Raising a lower bound a few operators at a time: 6 electrons in 5 orbitals of vinyl chloride with its C2–Cl bond stretched to 3.00 Å

Vinyl chloride (C₂H₃Cl, SMILES C=CCl, with its heavy atoms numbered from the left), with its C2–Cl bond stretched from 1.72 to 3.00 Å. Bond lengths in Å: C1–C2 1.32. We keep 6 electrons in 5 atom-centred combinations of RHF/cc-pVDZ orbitals, and freeze the other 26. They are 1 = sp(C1→C2), 2 = sp(C2→C1), 3 = pz(Cl), 4 = sp(C2→Cl), 5 = p(Cl→C2).

Let a_p and b_p remove an up and a down electron from orbital p, and E_pq = a_p†a_q + b_p†b_q. Then H = Σ h_pq E_pq + ½ Σ (pq|rs) (E_pq E_rs − δ_qr E_ps) is defined by these rounded integrals, with h_pq = h_qp and (pq|rs) = (qp|rs) = (rs|pq). Any others are set to zero. That can drop small repulsion integrals, apart from their mean field, which we add to h. With that and the rounding, this H is only a model of the active space. Energies are in millihartree.
h11 = −1768, h22 = −1995, h33 = −1969, h44 = −1899, h55 = −2005, h12 = −676, h14 = 44, h24 = −104, h25 = 10, h45 = −38
(11|11) = 837, (11|22) = 560, (11|33) = 143, (11|44) = 402, (11|55) = 163, (22|22) = 852, (22|33) = 165, (22|44) = 606, (22|55) = 194, (33|33) = 521, (33|44) = 192, (33|55) = 452, (44|44) = 628, (44|55) = 229, (55|55) = 503
(12|12) = 16, (14|14) = 7, (24|24) = 68, (35|35) = 29, (45|45) = 5
(11|12) = 23, (11|14) = −37, (11|15) = −8, (11|24) = −12, (11|45) = −15, (22|12) = 30, (22|14) = −9, (22|15) = −3, (22|24) = −5, (22|25) = −2, (22|45) = −27, (33|14) = 5, (33|24) = 9, (33|25) = −2, (33|45) = −4, (44|12) = 2, (44|14) = 13, (44|24) = 24, (44|25) = −3, (44|45) = −14, (55|14) = 7, (55|24) = 11, (55|25) = −2
(12|14) = −4, (12|24) = −2, (15|24) = 2, (24|25) = −7, (24|45) = 2

E₀ is the lowest energy of this finite-basis H for 6 electrons with total spin 0. ⟨H⟩ is linear in the moments γ_pq = ⟨E_pq⟩ and Γ(pq|rs) = ⟨E_pq E_rs⟩ − δ_qr γ_ps, the spin-free one- and two-electron reduced density matrices (RDMs). As H is real, we can take the state to be real, with γ_pq = γ_qp and Γ(pq|rs) = Γ(rs|pq) = Γ(qp|sr). Minimizing ⟨H⟩ over all values of the moments that meet a chosen set of necessary conditions is a semidefinite program, and gives a lower bound (the variational 2-RDM method, or bootstrap).

Our operators are the excitations E_pq, the triplet excitations M_pq = √6 b_p†a_q, the singlet pairs S_pq = b_q a_p + b_p a_q, the triplet pairs T_pq = √6 a_q a_p, the hole pairs S† and T†, and c_p = √2 a_p and c†. The square roots only clear fractions. Averaging a state over all directions of its spin leaves γ and Γ unchanged, so we always do so, for trial states too. Then γ and Γ determine the averages of our operators' products. Normal ordering gives
⟨E_pq†E_rs⟩ = δ_pr γ_qs + Γ(qp|rs)
⟨M_pq†M_rs⟩ = 3δ_pr γ_qs − Γ(qp|rs) − 2Γ(qs|rp)
⟨S_pq†S_rs⟩ = Γ(pr|qs) + Γ(ps|qr)
⟨T_pq†T_rs⟩ = Γ(pr|qs) − Γ(ps|qr)
For holes, add 2δ_pq w_rs + 2δ_rs w_pq − δ_ps w_rq − δ_rq w_ps to each Γ(pq|rs), where w = δ − γ.

The N-representability conditions that we impose are:
- Sum rules, two for the number of electrons and one for the total spin: Σ γ_pp = 6, Σ_r Γ(pq|rr) = 5γ_pq and Σ_r Γ(pr|rq) = −γ_pq.
- Box bounds: 0 ≤ γ_pp ≤ 2, 0 ≤ Γ(pp|qq) ≤ 4, and any other γ is within ±1 and Γ within ±2.
- ⟨A†A⟩ ≥ 0 for each single operator A above.
- The square O†O has ⟨O†O⟩ ≥ 0 for every real combination O of the operators in a chosen basis, so that their moment matrix ⟨A†B⟩ is positive semidefinite. It has a block for each type of operator, and the constant 1 counts as type E. Complete blocks give the P (S, T), Q (S†, T†) and G (E, M) conditions.

This H is small enough to diagonalize, so we do that first. To make a trial state, we take the main kets of the exact lowest state, and optimize and round their amplitudes. This trial state, which we don't normalize, gives an upper bound. In its kets, pq creates the singlet pair a_p†b_q† + a_q†b_p†, and pp creates a_p†b_p†.
ψ = 100|12 33 55⟩ + 97|22 33 55⟩ + 95|12 33 45⟩ + 85|11 33 45⟩ + 83|11 33 55⟩ + 82|22 33 45⟩ + 24|12 33 44⟩ + 23|11 33 44⟩ + 20|22 33 44⟩ − 11|15 22 33⟩ + 9|11 25 33⟩ + 5|14 33 55⟩ − 5|33 44 55⟩ + 3|15 24 33⟩ + 3|24 33 55⟩ − 2|14 22 33⟩
Its energy is U ≈ −8357.921. The orbitals hold 0.99, 1.02, 2.00, 0.66 and 1.34 electrons, each rounded separately. By the gap we mean U minus the lower bound, and by a gain or loss a rise or fall of the lower bound. We also solve with complete blocks beforehand, and use that bound and E₀ to judge our progress and decide when to stop.

We start with the operators that act on a single orbital:
Complete blocks: c, c†
Block E: 1, E11, E22, E33, E44, E55
Block M: M11, M22, M33, M44, M55
Block S: S11, S22, S33, S44, S55
Block S†: S11†, S22†, S33†, S44†, S55†
The bound is then −9516.

At each step we look for single operators or small groups that would rule out the current minimizer, and shortlist them, mainly by cheap estimates that use ψ. We try each candidate by solving again, and keep the one that raises the bound most per operator. Those that we show or work through are picked afterwards: the winner, and a sample that favours large gains and violations. Choices are made before rounding, and ties or very near ties are broken arbitrarily. Gains, losses and computed bounds follow from the rounded gaps, so a very small gain or loss shows as zero. Moments, matrix entries, weights and other diagnostics are each rounded from unrounded values, so they can disagree in the last digits, or show as zero when small. Numbers are computed in floating point unless they are called proved. Proved bounds are rounded outwards, and the windows between them come from the printed numbers. By the minimizer we mean the optimal moments, taken near their analytic centre if they aren't unique.

In tables, O combines the new operators, and perhaps some already in the basis, so that its square has a negative average at the minimizer.

Step 1. The gap is 1158. We try 42 candidates, and show 7.
The off-diagonal moments that lower the minimizer's energy most, relative to ψ, are Γ(12|22) = −2 (0.50 in ψ; coefficient 60 in ⟨H⟩, counting every term with this moment), Γ(11|14) = 2 (−0.01 in ψ; coefficient −74 in ⟨H⟩) and Γ(24|44) = −2 (0.00 in ψ; coefficient 48 in ⟨H⟩).
add | O | ⟨O†O⟩ | in ψ | gain
E12 | E12 + 0.8 E22 − 0.8 E55 | −5.4 | 0.75 | 131
E14 | E14 − E22 + E55 | −6.0 | 1.2 | 246
E24 | E24 − 0.7 E22 + 0.7 E55 | −5.7 | 0.68 | 207
E41 | E11 − E41 − E44 | −6.2 | 1.4 | 251
M14 | M14 + 0.6 M11 + 0.6 M22 | −13 | 0.8 | 181
M54 | M54 − 0.9 M55 | −13 | 0.8 | 83
S45† | S55† + 0.9 S45† | −10 | 0.5 | 85
We keep E41, which moves an electron from sp(C1→C2) to sp(C2→Cl).

The dual solution is a certificate: it writes ⟨H⟩ as the bound plus nonnegative terms, such as weighted squares. A term's slack is its value in ψ, so the slacks add up to the gap and show where the bound, or ψ, falls short. In a tight certificate, an operator's square can therefore have a large weight only if the operator nearly annihilates ψ. A certificate's split into squares isn't unique, so squares that we quote in different places can come from different splits.

Step 2. The gap is 907. We try 41 candidates, and show 9.
Terms with most slack, taking at most one from each block: the square of E11 − 0.43 E44 − 0.35 E22 − 0.24 + … with weight 115 has 99; 42(2 − Γ(11|24)) has 81.
The minimizer has Γ(45|55) = −2 (0.66 in ψ; coefficient 0 in ⟨H⟩), Γ(44|45) = 2 (0.16 in ψ; coefficient −28 in ⟨H⟩), γ44 = 0.99, γ45 = 1.00, γ55 = 1.00, Γ(44|44) = 0.07, Γ(44|55) = 1.01, Γ(45|54) = −0.06 and Γ(55|55) = 0.01. For O = E45 − 0.9 E44 + 0.7 E55,
⟨O†O⟩ = [γ55 + Γ(45|54)] + 0.81[γ44 + Γ(44|44)] + 0.49[γ55 + Γ(55|55)] − 1.8[γ45 + Γ(44|45)] + 1.4Γ(45|55) − 1.26Γ(44|55) = 0.94 + 0.86 + 0.49 − 5.40 − 2.80 − 1.27 = −7.18, against 1.9 in ψ.
Adding E45 would constrain Γ(22|45), Γ(44|45), Γ(11|45) and Γ(45|55), whose box-bound terms have slack 54 + 37 + 26 + 21 = 138. It gains 132.
Other candidates:
add | O | ⟨O†O⟩ | in ψ | gain
E24 | E24 − 0.7 E22 + 0.7 E55 | −5.7 | 0.68 | 197
E42 | E42 − 0.7 E22 + 0.7 E55 | −5.5 | 1.1 | 189
E52 | E11 − E44 + E52 | −5.8 | 1.2 | 10
M42 | M42 + 0.7 M22 − 0.7 M44 | −13 | 3.5 | 108
M54 | M54 − 0.9 M55 | −13 | 0.8 | 82
S24 | S22 − S24 | −8.0 | 1.1 | 131
S24† | S24† + S44† | −8.2 | 1.9 | 131
S25† | S44† + 0.8 S25† | −5.0 | 1.7 | 6
We keep E24, which moves an electron from sp(C2→Cl) to sp(C2→C1). The new certificate has E24 in the square of E24 − 0.59 E11 + 0.42 E44 + 0.42 + …, with weight 35, and its cross terms with E24 supply 30 of the coefficient 48 of Γ(24|44) in ⟨H⟩.

Step 3. The gap is 710. We try 40 candidates.
Slack in each block or other part of the certificate, leaving out any that rounds to zero: box bounds 459, single operators 3, E 146, M 25, S 34, S† 13, c 4, c† 26.
Off the diagonal, the energy is lowered most by Γ(12|22) = −2 (0.50 in ψ; coefficient 60 in ⟨H⟩), Γ(22|45) = 2 (0.83 in ψ; coefficient −54 in ⟨H⟩), Γ(44|45) = 2 (0.16 in ψ; coefficient −28 in ⟨H⟩) and Γ(11|45) = 2 (0.81 in ψ; coefficient −30 in ⟨H⟩).
As a check, we then solve for each operator not yet in block E, with these gains: E12 → 158; E13 → 0; E14 → 10; E15 → 50; E21 → 144; E23 → 0; E25 → 46; E31 → 0; E32 → 0; E34 → 0; E35 → 0; E42 → 8; E43 → 0; E45 → 147; E51 → 56; E52 → 32; E53 → 0; E54 → 119.
And for each not yet in block M: M12 → 69; M13 → 0; M14 → 19; M15 → 22; M21 → 83; M23 → 0; M24 → 8; M25 → 3; M31 → 0; M32 → 0; M34 → 0; M35 → 0; M41 → 17; M42 → 8; M43 → 0; M45 → 53; M51 → 21; M52 → 3; M53 → 0; M54 → 82.
The best of these is also the best of our candidates. We keep E12, which moves an electron from sp(C2→C1) to sp(C1→C2).

Step 4. The gap is 552. We try 39 candidates, and show 13.
(a) The minimizer has Γ(45|55) = −2 (0.66 in ψ; coefficient 0 in ⟨H⟩), γ44 = 0.99, γ45 = 1.00, γ55 = 1.01, Γ(44|55) = 0.93, Γ(45|54) = −0.06 and Γ(55|55) = 0.03. For O = M54 − 0.9 M55,
⟨O†O⟩ = [3γ44 − 2Γ(44|55) − Γ(45|54)] + 0.81[3γ55 − 3Γ(55|55)] − 1.8[3γ45 − 3Γ(45|55)] = 1.17 + 2.38 − 16.20 = −12.65, against 0.8 in ψ.
Adding M54 would constrain Γ(22|45), Γ(44|45), Γ(24|52), Γ(11|45) and Γ(45|55), whose box-bound terms have slack 54 + 37 + 34 + 26 + 21 = 172. It gains 83.
(b) The minimizer has Γ(44|45) = 2 (0.16 in ψ; coefficient −28 in ⟨H⟩) and Γ(44|44) = 0.38. For O = E45 − 0.8 E44 + 0.7 E55,
⟨O†O⟩ = [γ55 + Γ(45|54)] + 0.64[γ44 + Γ(44|44)] + 0.49[γ55 + Γ(55|55)] − 1.6[γ45 + Γ(44|45)] + 1.4Γ(45|55) − 1.12Γ(44|55) = 0.95 + 0.88 + 0.51 − 4.80 − 2.80 − 1.04 = −6.30, against 2.1 in ψ.
Adding E45 would constrain Γ(22|45), Γ(44|45), Γ(11|45), Γ(45|55) and Γ(24|54), whose box-bound terms have slack 54 + 37 + 26 + 21 + 8 = 146. It gains 138.
(c) For O = S55† + 0.9 S45†,
⟨O†O⟩ = [4 − 4γ55 + 2Γ(55|55)] + 0.81[2 − γ44 − γ55 + Γ(44|55) + Γ(45|54)] + 1.8[2Γ(45|55) − 2γ45] = 0.02 + 0.70 − 10.80 = −10.08, against 0.5 in ψ.
Adding S45† would constrain Γ(44|45), Γ(24|25) and Γ(45|55), whose box-bound terms have slack 37 + 28 + 21 = 86. It gains 84.
Gains from other candidates: E21 → 122; E51 → 57; M14 → 13; M15 → 21; M21 → 0; S12 → 32; S45 → 79; S14† → 9; T14 and T15 → 28; T24† and T25† → 28.
We keep E45, which moves an electron from p(Cl→C2) to sp(C2→Cl).

Step 5. The gap is 414. We try 37 candidates, and show 9.
Slack by part: box bounds 165, single operators 13, E 148, S 15, S† 34, c 5, c† 34.
Terms with most slack: the square of E11 − 0.42 E44 − 0.31 E22 − 0.39 + … with weight 121 has 109; 14(2 − Γ(24|52)) has 34; 16(2 − Γ(11|15)) has 32.
Off the diagonal, the energy is lowered most by Γ(24|52) = 2 (−0.42 in ψ; coefficient −14 in ⟨H⟩), Γ(11|15) = 2 (−0.03 in ψ; coefficient −16 in ⟨H⟩), Γ(24|42) = −0.78 (−0.34 in ψ; coefficient 68 in ⟨H⟩) and Γ(24|25) = 2 (0.01 in ψ; coefficient −14 in ⟨H⟩).
The minimizer has Γ(24|52) = 2 (−0.42 in ψ; coefficient −14 in ⟨H⟩), γ22 = 1.00, γ55 = 1.00, Γ(22|22) = 0.17, Γ(22|45) = 1.21, Γ(44|55) = 1.02 and Γ(45|54) = 0.26. For O = M45 + 0.8 M22,
⟨O†O⟩ = [3γ55 − 2Γ(44|55) − Γ(45|54)] + 0.64[3γ22 − 3Γ(22|22)] − 1.6[Γ(22|45) + 2Γ(24|52)] = 0.70 + 1.59 − 8.34 = −6.05, against 3.2 in ψ.
Adding M45 gains 70.
Other candidates:
add | O | ⟨O†O⟩ | in ψ | gain
E21 | E24 − 0.8 E21 | −2.1 | 1.2 | 112
E54 | E54 + 0.9 E24 − 0.7 E55 | −4.5 | 0.44 | 61
M15 | M15 + 0.9 M11 | −7.3 | 3.3 | 22
S45 | S22 − 0.9 S45 | −5.8 | 1.9 | 62
S12† | S11† + 0.7 S12† | −2.3 | 0.05 | 67
S14† | S44† + 0.8 S14† + 0.7 S22† | −1.4 | 2.4 | 11
S15† | S11† − S15† | −7.9 | 1.1 | 32
S45† | S22† − 0.9 S45† | −5.8 | 1.8 | 40
We keep E21, which moves an electron from sp(C1→C2) to sp(C2→C1). The operator E21 − E22 takes an electron from the antibonding combination of sp(C1→C2) and sp(C2→C1), φ1 − φ2 (where φ_p is orbital p), which holds only 0.012 electrons. So its square averages to only 0.025 in ψ, against 1.5 for E21 alone. The new certificate has E21 in the square of E21 + 0.76 E11 − 0.59 E22 − 1.04 + …, with weight 124, and its cross terms with E21 supply −406 of the coefficient −1352 of γ12 in ⟨H⟩.

Step 6. The gap is 302. We try 36 candidates, and show 9.
Slack by part: box bounds 142, single operators 3, E 103, M 1, S 10, S† 7, c 2, c† 34.
Terms with most slack: the square of E22 − 0.9 E11 + 0.81 E44 − 0.52 E21 + … with weight 47 has 45; 14(2 − Γ(24|52)) has 34; 16(2 − Γ(11|15)) has 32.
(a) The minimizer has Γ(15|24) = −2 (0.01 in ψ; coefficient 4 in ⟨H⟩), Γ(11|15) = 2 (−0.03 in ψ; coefficient −16 in ⟨H⟩), γ11 = 1.02, γ44 = 1.00, Γ(11|11) = 0.38, Γ(11|24) = 0.24, Γ(15|51) = −0.95 and Γ(24|42) = −0.95. For O = E51 + 0.8 E24 − 0.5 E11,
⟨O†O⟩ = [γ11 + Γ(15|51)] + 0.64[γ44 + Γ(24|42)] + 0.25[γ11 + Γ(11|11)] + 1.6Γ(15|24) − Γ(11|15) − 0.8Γ(11|24) = 0.07 + 0.03 + 0.35 − 3.20 − 2.00 − 0.19 = −4.94, against 0.87 in ψ.
Adding E51 would constrain Γ(11|15), Γ(15|22) and Γ(15|24), whose box-bound terms have slack 32 + 12 + 8 = 52. It gains 82.
(b) The minimizer has Γ(24|45) = −2 (0.03 in ψ; coefficient 4 in ⟨H⟩) and Γ(23|35) = 0.77 (−0.03 in ψ; coefficient 0 in ⟨H⟩). For A = M33, B = M52 and C = M44,
⟨A†A⟩ = 3γ33 − 3Γ(33|33) = 0
⟨A†B⟩ = −2Γ(23|35) − Γ(25|33) = −0.94, ⟨B†B⟩ = 3γ22 − 2Γ(22|55) − Γ(25|52) = 0.96
⟨A†C⟩ = −Γ(33|44) − 2Γ(34|43) = 0, ⟨B†C⟩ = −2Γ(24|45) − Γ(25|44) = 2, ⟨C†C⟩ = 3γ44 − 3Γ(44|44) = 2.81
So O = A + B − 0.5C has ⟨O†O⟩ = −2.2, against 1.5 in ψ.
Adding M52 would constrain Γ(11|25), Γ(24|45) and Γ(25|44), whose box-bound terms have slack 8 + 8 + 4 = 20. It gains 1.
(c) The minimizer has Γ(11|55) = 1.03. For O = M11 + M51,
⟨O†O⟩ = [3γ11 − 3Γ(11|11)] + [3γ11 − 2Γ(11|55) − Γ(15|51)] − 6Γ(11|15) = 1.92 + 1.95 − 12.00 = −8.13, against 2.8 in ψ.
Adding M51 would constrain Γ(11|15) and Γ(15|22), whose box-bound terms have slack 32 + 12 = 44. It gains 29.
Gains from other candidates: M12 → 4; M15 → 32; M45 → 74; S45 → 62; S14† → 8; S15† → 33.
We keep E51, which moves an electron from sp(C1→C2) to p(Cl→C2). The operator E51 + 0.7 E41 puts an electron into the bonding combination of p(Cl→C2) and sp(C2→Cl), φ5 + 0.7φ4, which already holds 1.89 electrons. So its square averages to only 0.10 in ψ, against 0.33 for E51 alone. The new certificate has E51 in the square of E51 − 0.42 E11 + 0.36 E41 + 0.73 + …, with weight 19, and its cross terms with E51 supply all of the coefficient −16 of Γ(11|15) in ⟨H⟩.

Step 7. The gap is 219.9. We try 36 candidates, and show 7.
Off the diagonal, the energy is lowered most by Γ(11|14) = 0.61 (−0.01 in ψ; coefficient −74 in ⟨H⟩), Γ(24|42) = −0.94 (−0.34 in ψ; coefficient 68 in ⟨H⟩), Γ(22|45) = 1.57 (0.83 in ψ; coefficient −54 in ⟨H⟩) and Γ(24|25) = 2 (0.01 in ψ; coefficient −14 in ⟨H⟩).
The minimizer has Γ(15|42) = −2 (−0.42 in ψ; coefficient 4 in ⟨H⟩), γ11 = 1.02, γ22 = 0.97, Γ(15|51) = −0.94 and Γ(24|42) = −0.94. For O = E42 + E51,
⟨O†O⟩ = [γ22 + Γ(24|42)] + [γ11 + Γ(15|51)] + 2Γ(15|42) = 0.03 + 0.08 − 4.00 = −3.89, against 0.17 in ψ.
Adding E42 gains 29.6.
Other candidates:
add | O | ⟨O†O⟩ | in ψ | gain
E25 | E25 + 0.8 E11 − 0.8 E44 | −5.1 | 1.3 | 24.5
M25, M42 | M25 + 0.9 M42 | −8.1 | 3.6 | 44.3
M45 | M45 − 0.7 M33 − 0.5 M44 | −5.0 | 0.63 | 48.7
S45 | S22 − 0.9 S45 | −4.9 | 1.9 | 54.3
S24† | S24† − 0.8 S11† | −2.0 | 1.2 | 27.8
S45† | S22† − 0.9 S45† | −4.8 | 1.8 | 46.7
We keep S45, which takes a singlet pair from sp(C2→Cl) and p(Cl→C2). The operator S45 − 0.7 S55 takes an electron from the antibonding combination of sp(C2→Cl) and p(Cl→C2), φ4 − 0.7φ5, which holds only 0.11 electrons. So its square averages to only 0.083 in ψ, against 1.2 for S45 alone. The new certificate has S45 in the square of S55 − 0.78 S45 + 0.2 S22 + 0.18 S44, with weight 23, and its cross terms with S45 supply all of the coefficient −14 of Γ(24|25) in ⟨H⟩.

Step 8. The gap is 165.6. We try 36 candidates.
Slack by part: box bounds 43, single operators 5, E 91, M 1, S 14, S† 2, c 3, c† 7.
Terms with most slack: the square of E11 − 0.51 E22 − 0.47 E44 − 0.75 + … with weight 81 has 38; 14(2 + Γ(34|53)) has 16; the square of S44 + 0.48 S22 + 0.41 S55 − 0.33 S45 + … with weight 32 has 13.
As a check, we then solve for each operator not yet in block E, with these gains: E13 → 0.0; E14 → 27.4; E15 → 16.5; E23 → 0.0; E25 → 29.4; E31 → 0.0; E32 → 0.0; E34 → 0.0; E35 → 0.0; E42 → 30.9; E43 → 0.0; E52 → 11.1; E53 → 0.0; E54 → 33.3.
And for each not yet in block M: M12 → 3.1; M13 → 0.0; M14 → 19.5; M15 → 0.0; M21 → 3.3; M23 → 0.0; M24 → 17.7; M25 → 4.8; M31 → 0.0; M32 → 0.0; M34 → 0.0; M35 → 0.0; M41 → 19.7; M42 → 7.7; M43 → 0.0; M45 → 36.2; M51 → 0.0; M52 → 6.9; M53 → 0.0; M54 → 24.4.
And for each not yet in block S†: S12† → 8.4; S13† → 0.0; S14† → 6.7; S15† → 1.4; S23† → 0.0; S24† → 26.7; S25† → 1.2; S34† → 0.0; S35† → 0.0; S45† → 26.1.
The best of these is also the best of our candidates. We keep M45, which moves an electron from p(Cl→C2) to sp(C2→Cl) and flips its spin. The operator M45 − 1.5 M44 takes an electron from the antibonding combination of p(Cl→C2) and sp(C2→Cl), φ5 − 1.5φ4, which holds only 0.11 electrons. So its square averages to only 0.36 in ψ, against 2.2 for M45 alone. The new certificate has M45 in the square of M45 − 0.77 M44 + 0.25 M22 + 0.13 M55 + …, with weight 14, and its cross terms with M45 supply all of the coefficient −14 of Γ(24|52) in ⟨H⟩.

If a square averages to −v at the minimizer, forcing it up to zero should raise the bound by about kv²/2, where k is its stiffness. A new operator often gains more than that, since it allows other squares too. One extra solve gives the stiffness of every square: 1/k = gᵀ(∇²Φ)⁻¹g, where g is the gradient of that average with respect to the independent moments, and Φ = −μ Σ log det is the interior-point solver's barrier, summed over the blocks and scalar inequalities, at the central path's point with μ = gap/200. These estimates can be a poor guide, so we leave them out at steps where box bounds account for much of the gap.

Step 9. The gap is 129.4. We try 34 candidates, and show 7.
Off the diagonal, the energy is lowered most by Γ(11|14) = 0.57 (−0.01 in ψ; coefficient −74 in ⟨H⟩), γ24 = 0.21 (0.05 in ψ; coefficient −208 in ⟨H⟩), Γ(24|42) = −0.76 (−0.34 in ψ; coefficient 68 in ⟨H⟩) and Γ(24|24) = −0.22 (−0.01 in ψ; coefficient 68 in ⟨H⟩).
The minimizer has Γ(15|42) = −2 (−0.42 in ψ; coefficient 4 in ⟨H⟩). For A = T25† and B = T14†,
⟨A†A⟩ = 6 − 3γ22 − 3γ55 + Γ(22|55) − Γ(25|52) = 0.85
⟨A†B⟩ = Γ(12|45) − Γ(15|42) = 3.14, ⟨B†B⟩ = 6 − 3γ11 − 3γ44 + Γ(11|44) − Γ(14|41) = 1.44
So O = A − 0.9B has ⟨O†O⟩ = −3.6, against 0.37 in ψ.
Adding T14† and T25† would give the enlarged matrix the lowest eigenvalue −2.0, whose eigenvector's square has stiffness 19, which suggests a gain of 38. They gain 8.0.
Other candidates:
add | lowest eigenvector of the enlarged matrix | eigenvalue −v | eigenvector's square in ψ | k | kv²/2 | gain
E14 | 0.6 E14 + 0.4 E24 − 0.4 E11 − 0.3 E21 + … | −1.0 | 0.04 | 2.8 | 1.4 | 28.0
E42 | 0.7 E42 + 0.5 E51 + 0.4 E45 − 0.1 E44 + … | −2.5 | 0.31 | 21 | 66 | 29.1
E52 | 0.7 E52 − 0.5 E44 + 0.5 E11 + 0.2 E33 + … | −2.7 | 0.29 | 2.8 | 10 | 11.2
M41 | 0.6 M41 + 0.5 M11 − 0.4 M44 + 0.3 M22 + … | −0.92 | 0.66 | 32 | 14 | 20.8
M51 | 0.6 M44 − 0.5 M45 − 0.5 M51 − 0.3 M33 + … | −0.41 | 0.37 | 2.2 | 0.2 | 0.2
S24 | 0.7 S24 − 0.6 S11 − 0.2 S44 + 0.1 S22 + … | −1.3 | 0.40 | 19 | 16 | 17.6
We keep E42, which moves an electron from sp(C2→C1) to sp(C2→Cl).

Step 10. The gap is 100.3. We try 33 candidates, and show 6.
Slack by part: box bounds 12, E 79, M 2, S 3, S† 1, c 2, c† 1.
Terms with most slack: the square of E11 − 0.53 E22 + 0.46 E21 − 0.5 + … with weight 63 has 38; 4.0(2 + Γ(11|25)) has 8.
add | eigenvector | −v | in ψ | k | kv²/2 | gain
E14 | 0.6 E14 + 0.5 E24 − 0.3 E11 − 0.3 E21 + … | −1.3 | 0.02 | 150 | 127 | 49.0
E52 | 0.7 E52 + 0.5 E11 − 0.5 E44 + 0.2 E42 + … | −2.7 | 0.15 | 4.4 | 16 | 18.5
M21 | 0.7 M21 + 0.5 M45 − 0.4 M44 + 0.3 M33 + … | −1.7 | 0.12 | 0.93 | 1.3 | 25.0
M41 | 0.6 M11 + 0.5 M41 + 0.4 M22 − 0.3 M44 + … | −0.93 | 0.61 | 39 | 17 | 21.8
M42 | 0.7 M45 + 0.6 M42 + 0.2 M55 − 0.2 M44 + … | −2.9 | 0.94 | 2.4 | 10 | 8.4
T14, T24 | 0.7 T14 − 0.7 T24 | −0.70 | 0.012 | 95 | 23 | 25.4
We keep E14, which moves an electron from sp(C2→Cl) to sp(C1→C2). The operator E14 + E24 puts an electron into the bonding combination of sp(C1→C2) and sp(C2→C1), φ1 + φ2, which already holds 1.99 electrons. So its square averages to only 0.0084 in ψ, against 0.34 for E14 alone. The new certificate has E14 in the square of E24 + 0.88 E14 − 0.16 E11 + 0.28 + …, with weight 102, and its cross terms with E14 supply −29 of the coefficient −74 of Γ(11|14) in ⟨H⟩.

Step 11. The gap is 51.3. We try 32 candidates, and show 12.
Terms with most slack: the square of E22 − 0.74 E11 − 0.54 E21 + 0.53 E12 + … with weight 124 has 17; 4.0(2 + Γ(11|25)) has 8; 2.0(2 − Γ(25|44)) has 4.0.
(a) The minimizer has Γ(25|44) = 2 (−0.01 in ψ; coefficient −6 in ⟨H⟩), Γ(22|44) = 0.71, Γ(24|42) = −0.41, Γ(24|45) = −0.24, Γ(44|55) = 0.81 and Γ(45|54) = 0.56. For O = S24 − 0.7 S45,
⟨O†O⟩ = [Γ(22|44) + Γ(24|42)] + 0.49[Γ(44|55) + Γ(45|54)] − 1.4[Γ(24|45) + Γ(25|44)] = 0.30 + 0.67 − 2.46 = −1.49, against 0.88 in ψ.
Adding S24 would give eigenvalue −1.2 and stiffness 0.20, so we expect 0.1. It gains 3.3.
(b) The minimizer has Γ(11|25) = −2 (0.05 in ψ; coefficient 0 in ⟨H⟩), Γ(11|22) = 0.65, Γ(11|55) = 1.30, Γ(12|21) = 0.65, Γ(12|51) = −0.34 and Γ(15|51) = −0.65. For O = T12 + 0.6 T15,
⟨O†O⟩ = [Γ(11|22) − Γ(12|21)] + 0.36[Γ(11|55) − Γ(15|51)] + 1.2[Γ(11|25) − Γ(12|51)] = 0.00 + 0.70 − 1.99 = −1.29, against 0.86 in ψ.
Adding T12 and T15 would give eigenvalue −0.95 and stiffness 39, so we expect 18. They gain 6.5.
(c) The minimizer has Γ(12|12) = 0.26 (0.44 in ψ; coefficient 16 in ⟨H⟩). For A = S12†, B = S11† and C = S22†,
⟨A†A⟩ = 2 − γ11 − γ22 + Γ(11|22) + Γ(12|21) = 1.30
⟨A†B⟩ = −2γ12 + 2Γ(11|12) = −1.00, ⟨B†B⟩ = 4 − 4γ11 + 2Γ(11|11) = 0.72
⟨A†C⟩ = −2γ12 + 2Γ(12|22) = −0.99, ⟨B†C⟩ = 2Γ(12|12) = 0.53, ⟨C†C⟩ = 4 − 4γ22 + 2Γ(22|22) = 0.72
So O = A + 0.7B + 0.7C has ⟨O†O⟩ = −0.26, against 0.073 in ψ.
Adding S12† would give eigenvalue −0.14 and stiffness 1.1, so we expect less than 0.1. It gains 14.1.
Gains from other candidates: E25 → 11.0; E52 → 12.3; E54 → 10.0; M15 → 0.0; M21 → 7.0; M41 → 0.5; S12 → 7.4; T24 and T45 → 3.3; T12†, T14† and T15† → 9.7.
We keep S12†, which puts a singlet pair into sp(C1→C2) and sp(C2→C1). To see why S11† and S12† go together, note that S11†|22 33 45⟩ = −S12†|12 33 45⟩. These kets have amplitudes 82 and 95 in ψ, so they cancel in S11† + 0.86 S12†. Its square averages to 0.0065 in ψ, against 0.92 for S11† alone. The new certificate has S12† in the square of S12† + 0.64 S11† + 0.55 S22† + 0.03 S44†, with weight 119, and its cross terms with S12† supply −565 of the coefficient −1352 of γ12 in ⟨H⟩.

Steps 12 to 24, showing only what we keep:
step | gap | add | O | ⟨O†O⟩ | in ψ | gain
12 | 37.2 | E52 | E52 − 0.8 E44 + 0.7 E11 | −5.3 | 0.82 | 12.4
13 | 24.84 | E54 | E12 − 0.9 E54 − 0.8 E11 + 0.5 E22 | −1.1 | 0.45 | 8.47
14 | 16.37 | S45† | S55† + 0.3 S45† | −0.12 | 0.003 | 3.66
15 | 12.71 | E15 | E11 − 0.8 E12 − 0.8 E24 − 0.7 E15 − 0.2 E44 | −0.21 | 0.091 | 3.60
16 | 9.11 | M12 | M33 + 0.8 M12 + 0.7 M22 | −0.22 | 0.005 | 1.74
17 | 7.37 | M14 | M55 + 0.9 M45 − 0.3 M14 | −0.072 | 0.045 | 1.27
18 | 6.10 | S12 | S44 + 0.9 S11 − 0.8 S12 − 0.2 S45 | −0.085 | 0.011 | 1.44
19 | 4.66 | M54 | M54 + 0.8 M12 + 0.6 M22 + 0.2 M44 | −0.12 | 0.028 | 0.94
20 | 3.72 | E25 | E11 + E25 − 0.9 E12 + 0.9 E15 | −0.36 | 0.042 | 0.51
21 | 3.21 | M21 | M54 − 0.8 M21 + 0.7 M22 + 0.2 M45 | −0.054 | 0.012 | 0.32
22 | 2.889 | S14† | S44† + S45† + 0.9 S22† + 0.74 S12† − 0.2 S14† | −0.020 | 0.011 | 0.325
23 | 2.564 | T12, T24 | T12 − 0.1 T24 | −0.0029 | 0.0013 | 0.262
24 | 2.302 | M51, M52 | M44 − 0.9 M45 + 0.9 M52 − 0.8 M51 | −0.046 | 0.028 | 0.238

With 26 operators added, the bound is −8359.985 and the gap is 2.064. We stop here to keep the program small.

To judge what completing one block would gain, we can add up kv²/2 over the negative eigenvectors that it would have at the last minimizer:
block | lowest eigenvalue | Σ kv²/2 | gain
E | −0.013 | <0.001 | 0.040
M | −0.039 | 0.083 | 0.356
S | −0.0086 | 0.012 | 0.231
S† | −0.014 | 0.057 | 0.287
T | −0.0023 | 0.040 | 0.177
T† | −0.015 | 0.14 | 0.387
Completing every block, which gives all of P, Q and G, would leave a gap of 1.298. Adding the T1 and T2 conditions as well, ⟨O†O + OO†⟩ ≥ 0 for every cubic O, would leave 0.216.

Every eigenstate is also stationary, with ⟨[H, E_pq]⟩ = 0, which is linear in the same moments.
This is what the most violated of these conditions would have gained at step 6, where the gap was 302 and our choice gained 82:
condition | value at the minimizer | gain
⟨[H, E12]⟩ = 0 | 34 | 0
⟨[H, E14]⟩ = 0 | 260 | 3
⟨[H, E15]⟩ = 0 | 3007 | 21
⟨[H, E25]⟩ = 0 | 199 | 0
⟨[H, E45]⟩ = 0 | 254 | 4
Imposing them for all p and q gains 38 at that step, 0.002 with the final basis, and 0.000 with complete blocks.

The sum-of-squares certificate for the conditions that we chose, rounded to rational numbers and verified in exact arithmetic, proves E₀ ≥ −8359.986. These are some of its main squares:
weight | operator | slack
298 | E22 − 0.54 E21 + 0.5 E12 − 0.78 + … | 0.22
240 | E11 − 0.46 E12 + 0.43 E21 − 0.68 + … | 0.18
135 | S12† + 0.6 S22† + 0.53 S11† + 0.06 S44† + … | 0.10
78 | M22 + 0.52 M12 + 0.43 M11 + 0.21 M54 + … | 0.17
48 | E42 − 0.82 E41 + 0.45 E52 − 0.33 + … | 0.27
38 | M11 + 0.78 M21 − 0.36 M12 + 0.14 M55 + … | 0.05
Note that E22|22 33 45⟩ = E21|12 33 45⟩. These kets have amplitudes 82 and 95 in ψ, so they cancel in E22 − 0.86 E21. Its square averages to 0.044 in ψ, against 1.5 for E22 alone.

With the trial state, we have proved −8359.986 ≤ E₀ ≤ −8357.921, a window of 2.065. Our earlier diagonalization gave E₀ ≈ −8358.137, so the lower bound is off by 1.849 and the upper by 0.216.